Lower bounds from smaller clusters, for a biexciton with hole masses 2 and 1.5 and electron masses 1.5 and 1

Four point charges move in continuous three-dimensional space, with H = Σ pᵢ²/2mᵢ + Σᵢ<ⱼ qᵢqⱼ/rᵢⱼ and ħ = 1. Particles 1 to 4 have charges +1, +1, −1, −1 and masses 2, 1.5, 1.5, 1. E is the bottom of the spectrum, at zero total momentum. Labels such as 13 name groups of particles. Bound E by splitting H.

Bounds are rounded outwards (lower ones down, upper ones up), with the hydrogen molecules' inverse masses and each ν in the sums over pairs rounded down. Gaps, and percentages of them, come from the printed numbers.

If H is split into pieces, E is at least the sum of their ground energies. An attraction −g/r with kinetic energy νk²/2, where the momentum k is conjugate to the separation, has the ground energy −g²/(2ν). An isolated pair has ν = 1/mᵢ + 1/mⱼ:
attracting pairs | g | ν | energy alone
13 | 1 | 7/6 | −3/7
14 | 1 | 1.5 | −1/3
23 | 1 | 4/3 | −0.375
24 | 1 | 5/3 | −0.3

Drop the repulsions (12, 34) and divide each particle's kinetic energy equally among its attractions. Rounded down, the pairs get ν₁₃ = 7/12; ν₁₄ = 0.75; ν₂₃ = 2/3; ν₂₄ = 5/6, so E ≥ −½[1/(7/12) + 1/0.75 + 1/(2/3) + 1/(5/6)] ≥ −2.8739. Better, particle 1 gives 0.65 to 13 and 0.35 to 14; 2 gives 0.64 to 23 and 0.36 to 24; 3 gives 0.58 to 13 and 0.42 to 23; 4 gives 0.53 to 14 and 0.47 to 24. Then ν₁₃ = 0.7116; ν₁₄ = 0.705; ν₂₃ = 0.7066; ν₂₄ = 0.71, and E ≥ −½[1/0.7116 + 1/0.705 + 1/0.7066 + 1/0.71] ≥ −2.8238.

At zero total momentum p₁ can be eliminated, and any combination Σcₙpₙ with cⱼ − cᵢ = 1 (and c₁ = 0) is conjugate to the separation of i and j. A semidefinite program picks
k₁₃ = 0.568p₂ + p₃ + 0.372p₄, ν₁₃ = 0.922
k₁₄ = 0.444p₂ + 0.284p₃ + p₄, ν₁₄ = 1.056
k₂₃ = −0.627p₂ + 0.373p₃ − 0.181p₄, ν₂₃ = 0.992
k₂₄ = −0.494p₂ − 0.136p₃ + 0.506p₄, ν₂₄ = 1.107
To three decimals, Σνk² is 1.166p₂² + 1.166p₃² + 1.5p₄² + 0.998p₂·p₃ + 0.999p₂·p₄ + 0.999p₃·p₄, and twice the kinetic energy is 1.167p₂² + 1.167p₃² + 1.5p₄² + p₂·p₃ + p₂·p₄ + p₃·p₄. Unrounded, the latter minus the former is positive semidefinite. So E ≥ −½[1/0.922 + 1/1.056 + 1/0.992 + 1/1.107] ≥ −1.9715.

A triple can also keep part of a repulsion. Each takes a positive part of the kinetic form, which fixes its three ν (rounded here, with their shares of the isolated values; the rest of each is spent in triples that lack that pair). Its energy is at least inf (hφ)/φ for its Hamiltonian h and any φ > 0 (Barta). Here log φ is a polynomial of 255 terms in compactified distances, and Bernstein expansions verify the infimum. With optimized shares:
134: potential −0.47/r₁₃ − 0.58/r₁₄ + 0.56/r₃₄, with ν₁₃ = 0.5315 (46%), ν₁₄ = 0.7418 (49%), ν₃₄ = 0.1448 (8.7%). Its pair 14 alone would have −0.2267, and the triple is above −0.22901.
234: potential −0.37/r₂₃ − 0.51/r₂₄ + 0.44/r₃₄, with ν₂₃ = 0.5010 (38%), ν₂₄ = 0.7617 (46%), ν₃₄ = 0.0896 (5.4%). Its pair 24 alone would have −0.1707, and the triple is above −0.17225.
123: potential −0.53/r₁₃ − 0.63/r₂₃ + 0.61/r₁₂, with ν₁₃ = 0.6168 (53%), ν₂₃ = 0.7932 (59%), ν₁₂ = 0.1028 (8.8%). Its pair 23 alone would have −0.2502, and the triple is above −0.25721.
124: potential −0.42/r₁₄ − 0.49/r₂₄ + 0.39/r₁₂, with ν₁₄ = 0.6908 (46%), ν₂₄ = 0.8130 (49%), ν₁₂ = 0.0512 (4.4%). Its pair 24 alone would have −0.1477, and the triple is above −0.17555.
So E ≥ −0.22901 − 0.17225 − 0.25721 − 0.17555 ≥ −0.8341.

Alternatively, keep all six forces. At each distance R of its nuclei, a hydrogen molecule's electrons lie above the clamped curve W(R), which includes 1/R and is bounded below separately. Let −ε(s) be the resulting lower bound on the nuclear motion sk²/2 + W, so that ε(0) = 1.1746. Let 3 and 4 play the molecule's electrons, with an inverse mass of at least a = 0.6666, and keep only the relative motion of 1 and 2, whose inverse masses, rounded down, add up to ν = 1.1666. Scaling gives s = ν/a ≥ 1.7, and E ≥ −ε/a = −1.0118/0.6666 ≥ −1.5179. Better, give a share θ of the whole potential to this molecule, with a = 0.6666, and the rest to a second, of opposite charges, in which 1 and 2 play the electrons, with inverse mass b = 0.5. What is left lets the nuclei vibrate with s = (1.1666 − 2b)/a ≥ 0.24 and (1.6666 − 2a)/b ≥ 0.66. So E ≥ −1.0528θ²/a − 1.0118(1 − θ)²/b, whose maximum, near θ = 0.562, is at least −0.8871. The value ε = 1.0118 isn't set by the well, but is all that is proved about W beyond R = 170.

From above, 200 correlated Gaussians give E ≤ −0.7437, in ball arithmetic. Relative to that energy:
pieces | E ≥ | gap | seconds
pairs, equal shares | −2.8739 | 286% | –
pairs, tuned shares | −2.8238 | 280% | –
pairs, mixed momenta | −1.9715 | 165% | 0.04
triples | −0.8341 | 12% | 88
one hydrogen molecule | −1.5179 | 104% | –
two hydrogen molecules | −0.8871 | 19% | –
Thus −0.8341 ≤ E ≤ −0.7437, from the row for triples. Triples close 93% of the gap that pairs leave.

The rest is uncertified. The triples' own trial energies add up to −0.8301, so up to about 4.4% of their gap comes from bounding them, and the rest from the splitting. With the repulsions dropped, the best triples would give about −1.91. In the Gaussian state the repulsion is 0.316 (12) and 0.307 (34), or 51% of the pairs' gap of 1.2278. Each triple's mean in that state exceeds its bound. The last column is the loss, relative to |E|, of the best splitting without that triple and its copies.
triple | mean | excess, over all copies | loss without it
134 | −0.20391 | 0.02510 | 20%
234 | −0.14951 | 0.02274 | 16%
123 | −0.23608 | 0.02113 | 26%
124 | −0.15419 | 0.02136 | 17%

The relaxations' optimal ⟨1/r⟩, beside the Gaussian state's:
pairs | coupling | pairs' optimum | triples' optimum | Gaussians
12 | +1 | dropped | 0.31 | 0.316
13 | −1 | 1.08 | 0.65 | 0.679
14 | −1 | 0.947 | 0.53 | 0.446
23 | −1 | 1.01 | 0.56 | 0.484
24 | −1 | 0.903 | 0.51 | 0.502
34 | +1 | dropped | 0.29 | 0.307